Lower bounds from smaller clusters, for charges (+2, −3, +3, −2) of masses (5, 1.5, 1, 1) in a plane

Four point charges move in a continuous plane, with H = Σ pᵢ²/2mᵢ + Σᵢ<ⱼ qᵢqⱼ/rᵢⱼ and ħ = 1. Particles 1 to 4 have charges +2, −3, +3, −2 and masses 5, 1.5, 1, 1. E is the bottom of the spectrum, at zero total momentum. Labels such as 12 name groups of particles. Bound E by splitting H.

Bounds are rounded outwards (lower ones down, upper ones up), with each ν in the sums over pairs rounded down. Gaps, and percentages of them, come from the printed numbers.

If H is split into pieces, E is at least the sum of their ground energies. An attraction −g/r with kinetic energy νk²/2, where the momentum k is conjugate to the separation, has the ground energy −2g²/ν. An isolated pair has ν = 1/mᵢ + 1/mⱼ:
attracting pairs | g | ν | energy alone
12 | 6 | 13/15 | −83.08
14 | 4 | 1.2 | −80/3
23 | 9 | 5/3 | −97.2
34 | 6 | 2 | −36

Drop the repulsions (13, 24) and divide each particle's kinetic energy equally among its attractions. Rounded down, the pairs get ν₁₂ = 13/30; ν₁₄ = 0.6; ν₂₃ = 5/6; ν₃₄ = 1, so E ≥ −2[36/(13/30) + 16/0.6 + 81/(5/6) + 36/1] ≥ −485.89. Better, particle 1 gives 0.7 to 12 and 0.3 to 14; 2 gives 0.82 to 12 and 0.18 to 23; 3 gives 0.91 to 23 and 0.09 to 34; 4 gives 0.4 to 14 and 0.6 to 34. Then ν₁₂ = 0.6866; ν₁₄ = 0.46; ν₂₃ = 1.03; ν₃₄ = 0.69, and E ≥ −2[36/0.6866 + 16/0.46 + 81/1.03 + 36/0.69] ≥ −436.06.

At zero total momentum p₁ can be eliminated, and any combination Σcₙpₙ with cⱼ − cᵢ = 1 (and c₁ = 0) is conjugate to the separation of i and j. A semidefinite program picks
k₁₂ = p₂ + 0.552p₃ + 0.309p₄, ν₁₂ = 0.73
k₁₄ = 0.149p₂ + 0.279p₃ + p₄, ν₁₄ = 0.701
k₂₃ = −0.283p₂ + 0.717p₃ + 0.17p₄, ν₂₃ = 1.377
k₃₄ = −0.094p₂ − 0.426p₃ + 0.574p₄, ν₃₄ = 1.178
To three decimals, Σνk² is 0.866p₂² + 1.199p₃² + 1.199p₄² + 0.4p₂·p₃ + 0.4p₂·p₄ + 0.4p₃·p₄, and twice the kinetic energy is 0.867p₂² + 1.2p₃² + 1.2p₄² + 0.4p₂·p₃ + 0.4p₂·p₄ + 0.4p₃·p₄. Unrounded, the latter minus the former is positive semidefinite. So E ≥ −2[36/0.73 + 16/0.701 + 81/1.377 + 36/1.178] ≥ −323.05.

A triple can also keep part of a repulsion. Each takes a positive part of the kinetic form, which fixes its three ν (rounded here, with their shares of the isolated values; the rest of each is spent in triples that lack that pair). Its energy is at least inf (hφ)/φ for its Hamiltonian h and any φ > 0 (Barta). Here log φ is a polynomial of 255 terms in compactified distances, and Bernstein expansions verify the infimum. With optimized shares:
124: potential −1.8/r₁₂ − 3.4/r₁₄ + 2.64/r₂₄, with ν₁₂ = 0.2555 (29%), ν₁₄ = 0.7145 (60%), ν₂₄ = 0.3153 (19%). Its pair 14 alone would have −32.36, and the triple is above −32.902.
123: potential −4.2/r₁₂ − 6.66/r₂₃ + 5.64/r₁₃, with ν₁₂ = 0.5943 (69%), ν₂₃ = 1.1746 (70%), ν₁₃ = 0.3686 (31%). Its pair 23 alone would have −75.52, and the triple is above −77.857.
234: potential −2.34/r₂₃ − 5.22/r₃₄ + 3.36/r₂₄, with ν₂₃ = 0.4698 (28%), ν₃₄ = 1.3893 (69%), ν₂₄ = 0.3526 (21%). Its pair 34 alone would have −39.23, and the triple is above −39.901.
134: potential −0.6/r₁₄ − 0.78/r₃₄ + 0.36/r₁₃, with ν₁₄ = 0.1986 (17%), ν₃₄ = 0.2683 (13%), ν₁₃ = 0.0184 (1.5%). Its pair 34 alone would have −4.535, and the triple is above −7.696, by a smaller φ of 71 terms.
So E ≥ −32.902 − 77.857 − 39.901 − 7.696 ≥ −158.36.

From above, 200 correlated Gaussians give E ≤ −139.94, in ball arithmetic. Relative to that energy:
pieces | E ≥ | gap | seconds
pairs, equal shares | −485.89 | 247% | –
pairs, tuned shares | −436.06 | 212% | –
pairs, mixed momenta | −323.05 | 131% | 0.02
triples | −158.36 | 13% | 280
Thus −158.36 ≤ E ≤ −139.94, from the row for triples. Triples close 90% of the gap that pairs leave.

The rest is uncertified. The triples' own trial energies add up to −155.39, so up to about 16% of their gap comes from bounding them, and the rest from the splitting. With the repulsions dropped, the best triples would give about −310. In the Gaussian state the repulsion is 56.8 (13) and 45.4 (24), or 56% of the pairs' gap of 183.11. Each triple's mean in that state exceeds its bound. The last column is the loss, relative to |E|, of the best splitting without that triple and its copies.
triple | mean | excess, over all copies | loss without it
124 | −28.030 | 4.872 | 5.1%
123 | −72.396 | 5.461 | 38%
234 | −33.816 | 6.085 | 16%
134 | −5.698 | 1.998 | under 0.5%

The relaxations' optimal ⟨1/r⟩, beside the Gaussian state's:
pairs | coupling | pairs' optimum | triples' optimum | Gaussians
12 | −6 | 32.9 | 21 | 21.8
13 | +6 | dropped | 7.9 | 9.46
14 | −4 | 22.8 | 13 | 10.2
23 | −9 | 26.1 | 17 | 16.5
24 | +6 | dropped | 6.7 | 7.57
34 | −6 | 20.4 | 12 | 10.3